The Hartree–Fock weight in PO₂, from energy moments

PO₂ lies in the yz plane, with z pointing from P along the bisector of its two equal bonds. It has P–O = 1.49 Å and ∠OPO = 133°. Ĥ is the Coulomb Hamiltonian of 17 electrons (14 more are frozen) in 11 orbitals: 5a₁² 3b₂² 6a₁² 4b₂² 7a₁² 2b₁² 5b₂² 1a₂² 8a₁¹ of Hartree–Fock (ROHF) in cc-pVDZ, and the lowest 2 of the 3 virtual combinations closest to the STO-3G space. Its rounded integrals define a finite-basis problem, not the continuum one. Energies are in mEh, with totals counted from E(ROHF) = −490.415 Eh. The spin-averaged Fock levels are 5a₁ −1396 (74% on O), 3b₂ −1345 (80% on O), 6a₁ −751 (70% on O), 4b₂ −621 (85% on O), 7a₁ −608 (71% on O), 2b₁ −594 (66% on O), 5b₂ −516 (99% on O), 1a₂ −508 (100% on O), 8a₁ −246 (58% on P), 3b₁ 136 (67% on P) and 9a₁ 380 (61% on P). Percentages are uncertified weights of orbitals on sets of like atoms and, below, of vectors in excitations i → a of the ROHF determinant (only the largest are listed).

ψ is the lowest of 1391 ²A₁ states (in C₂v), with energy E₀. Bound w = |⟨Φ|ψ⟩|², for the ROHF determinant Φ, from its Lanczos coefficients a_k (diagonal) and b_k, which encode its energy moments, and a sharp floor under the second level. Bounds are rounded outwards. Widths are taken from the printed bounds; other table entries, intermediate steps and diagnostics use unrounded values.

As exceptions, (V/D)², the share of the variance and the share of the slack come from the printed numbers.

The second ²A₁ level (81% 7a₁ → 8a₁), rounded down, is β = 110. A verified Cholesky factorization of Ĥ − β plus a rank-one term proves that only ψ lies below it (this step needs the whole matrix, and is not timed below). So w is Φ's whole weight below 110. These are the heaviest excitations in ψ, each with the norm V and mean energy D of its part of ĤΦ, and the first-order weight (V/D)² (all uncertified):
excitation | coupling V | energy D | (V/D)² | weight in ψ
4b₂ 1a₂ → 8a₁ 3b₁ | 82 | 788 | 0.011 | 0.0084
2b₁ → 3b₁ | 14 | 382 | 0.0013 | 0.0070
1a₂² → 3b₁² | 90 | 827 | 0.012 | 0.0068
5b₂ 1a₂ → 3b₁ 9a₁ | 106 | 1082 | 0.0096 | 0.0062
2b₁² → 3b₁² | 87 | 897 | 0.0094 | 0.0052

Their V² make up 29% of the variance, b₁² = 340.27². With a₁ = 0, Cantelli's inequality gives w ≥ 110²/(110² + 340.27²) ≈ 0.094. Next, a₂ = 1703.35, so the Ritz values are 851.675 ∓ √(851.675² + 340.27²) = −65.46 and 1768.81. As E₀ is below the first, averaging (Ĥ − 1768.81)² in Φ gives w ≤ (340.27² + 1768.81²)/1834.27² ≈ 0.965 (Gauss). For the other side, the pivots of the Lanczos matrix minus β start from d₁ = −110, with d₂ = 1703.35 − 110 + 340.27²/110 = 2645.9. Closing the chain with a* = β + b₂²/d₂ = 110 + 944.75²/2645.9 = 447.3 makes β an eigenvalue, with the levels −209.3, 110 and 2250 (Gauss–Radau) and the lowest eigenvector (1, −0.6150, 0.8849). No spectrum with these moments has less weight below β (Chebyshev–Markov–Stieltjes), so w ≥ 1/(1 + 0.6150² + 0.8849²) ≈ 0.462.

Repeating this for 10 steps (32 ms to find a_k and b_k), the lowest levels also enclose E₀ (Lehmann, Ritz). The last column uses the uncertified w = 0.91716:
k | a_k | b_k | d_k | a* | E₀ ≥ | E₀ ≤ | w ≥ | w ≤ | width/(1 − w)
1 | 0 | 340 | −110 | −943 | −1052.6 | 0 | 0.094 | 1 | 11
2 | 1703 | 945 | 2646 | 447 | −209.3 | −65.4 | 0.462 | 0.965 | 6.1
3 | 2802 | 1454 | 2355 | 1007 | −119.5 | −78.6 | 0.719 | 0.945 | 2.7
4 | 3494 | 1729 | 2487 | 1312 | −97.3 | −82.8 | 0.833 | 0.934 | 1.2
5 | 3553 | 1771 | 2241 | 1509 | −90.7 | −84.6 | 0.878 | 0.928 | 0.60
6 | 3903 | 1905 | 2394 | 1626 | −88.2 | −85.5 | 0.898 | 0.924 | 0.31
7 | 3471 | 1422 | 1844 | 1207 | −87.1 | −85.9 | 0.908 | 0.921 | 0.16
8 | 3198 | 1751 | 1991 | 1651 | −86.68 | −86.15 | 0.9131 | 0.9194 | 0.076
9 | 3693 | 1731 | 2043 | 1577 | −86.50 | −86.25 | 0.9152 | 0.9185 | 0.040
10 | 3295 | 1488 | 1718 | 1399 | −86.42 | −86.30 | 0.9163 | 0.9180 | 0.021

At k = 3, 88% of the slack is in the lower bound, whose spectrum puts 0.25 at 110. The true second level has 0.0029, and the heaviest excited levels have 0.0041 at 270 (45% 2b₁ → 3b₁), 0.0060 at 316 (33% 8a₁ → 9a₁) and 0.0046 at 659 (16% 6a₁ → 9a₁), uncertified. Lowering β to 12 or −47 would leave w ≥ 0.407 or 0.063. Knowing E₀ = −86.36 would give Eckart's w ≥ 110/196.36 ≈ 0.560, and Gordon's w ≤ 1/(1 + (86.36/340.27)²) ≈ 0.940, and then [0.842, 0.927] at k = 2, [0.892, 0.923] at k = 3 and [0.907, 0.920] at k = 4.

Varying ∠OPO, with new orbitals each time:
∠OPO | b₁ | a₂ | b₂ | β | w ≥ (Cantelli) | w at k = 2 | w later | heaviest excitation
120° | 342 | 1763 | 976 | 90 | 0.064 | [0.398, 0.967] | [0.9145, 0.9188] at k = 9 | 1.0% 4b₂ 1a₂ → 8a₁ 3b₁
133° | 340 | 1703 | 945 | 110 | 0.094 | [0.462, 0.965] | [0.9152, 0.9185] at k = 9 | 0.84% 4b₂ 1a₂ → 8a₁ 3b₁
140° | 339 | 1667 | 931 | 120 | 0.111 | [0.489, 0.964] | [0.9141, 0.9171] at k = 9 | 0.78% 4b₂ 1a₂ → 8a₁ 3b₁
160° | 340 | 1558 | 906 | 117 | 0.106 | [0.472, 0.959] | [0.9041, 0.9072] at k = 9 | 1.2% 5b₂ 1a₂ → 3b₁ 9a₁